A Landau-level droplet of nine spin-polarized fermions at L = 74 with Coulomb repulsion: bounds from smaller clusters

Nine spin-polarized fermions in the plane are restricted to one Landau level, with orbitals of angular momentum 0, 1, 2, … and total angular momentum L = 74, which leaves 10,156 states. A pair of relative angular momentum m (odd) has the energy V_m = (2m − 1)!!/(2m)!!, which is 1/r in the lowest level, scaled. Bound the least interaction energy E.

Bounds are rounded outwards (lower ones down, upper ones up), the certificate's constant down, and the first term of each S(x) up. Gaps come from the printed numbers.

The energy is Σ V_m n_m, where n_m ≥ 0 is the mean number of pairs with that m, so conditions on the n_m bound it from below. The m of the 36 pairs sum to 9/2 times the part of L that isn't in the centre of mass, so Σ m n_m ≤ 9·74/2 = 333, a mean m ≤ 37/4. The optimum, on the convex hull of V_m, is n₉ = 31.5 and n₁₁ = 4.5, with V₉ ≈ 0.18547 and V₁₁ ≈ 0.16819, so E ≥ 31.5·0.18547 + 4.5·0.16819 → 6.59.

The guiding-centre structure factor at wave number √x is a mean square. Averaged over directions, that says S(x) = 4.5 exp(x/2) + Σ n_m L_m(x) ≥ 0, with Laguerre's L_m. With the first term rounded up, that optimum has S(0.4) ≈ 5.5 + 31.5·(−0.492) + 4.5·(−0.445) ≈ −12.0. Imposing it at 19 points up to x = 5 gives 7.91, at n₃ ≈ 12.83, n₅ ≈ 4.25, n₁₁ ≈ 10.71, n₁₇ ≈ 0.322 and n₁₉ ≈ 7.90 (rounded afterwards). The rounded certificate is V_m ≥ 0.3598 − 0.0119 m + 0.163 L_m(0.4) + 0.0216 L_m(1.2) + 0.00169 L_m(1.5) for m = 1, 3, …, 73, so E ≥ 36·0.3598 − 0.0119·333 − 0.163·5.5 − 0.0216·8.2 − 0.00169·9.53 ≥ 7.90. The unrounded certificate, which isn't printed, proves the stronger 7.91.

Clusters give another bound. Let e_k(M) be the least energy of k particles with angular momentum M. Any k of the nine have the same energy per pair as the whole, and a mean internal M ≤ 74(k − 1)/8, so the lower convex hull of e_k over all M ≤ 74 bounds that energy. Only M near the mean are listed, but the hull also takes in the others, bounded by diagonalization or by the hull for k − 1.
k = 3, mean M ≤ 37/2: for M = 14 to 23, e₃ ≥ 0.6823, 0.6234, 0.6234, 0.6117, 0.5682, 0.5682, 0.5597, 0.5255, 0.5255, 0.5188. The hull rests on M = 18 and 21, so E ≥ (36/3)·[(5/6)·0.5682 + (1/6)·0.5255] ≥ 6.73.
k = 4, mean M ≤ 111/4: for M = 23 to 32, e₄ ≥ 1.3289, 1.305, 1.2838, 1.219, 1.219, 1.2018, 1.1857, 1.1322, 1.1322, 1.1183. The hull rests on M = 26 and 30, so E ≥ (36/6)·[(9/16)·1.219 + (7/16)·1.1322] ≥ 7.08.

From above, the best single configuration, in the orbitals 0, 4, 7, 8, 9, 10, 11, 12, 13, has n₁, n₃, …, n₁₅ ≈ 4.94, 5.09, 5.34, 3.62, 2.46, 2.73, 2.45, 2.58 and, from all its unrounded n_m, E ≤ 8.67. Diagonalization gives 2.94, 7.48, 4.76, 3.47, 3.12, 3.03, 2.74, 2.29 and E ≤ 8.32.
bound | largest matrix | E ≥ | gap/8.32 | time
pairs | 1 | 6.59 | 21% | –
pairs and S(x) | 1 | 7.91 | 4.9% | 80 ms
k = 3 | 44 | 6.73 | 19% | 20 ms
k = 4 | 378 | 7.08 | 15% | 0.2 s

For L = 71 to 76, the best of these methods, rerun at each L, put E in [8.07, 8.44], [8.02, 8.44], [7.96, 8.33], [7.91, 8.32], [7.85, 8.24], [7.80, 8.17].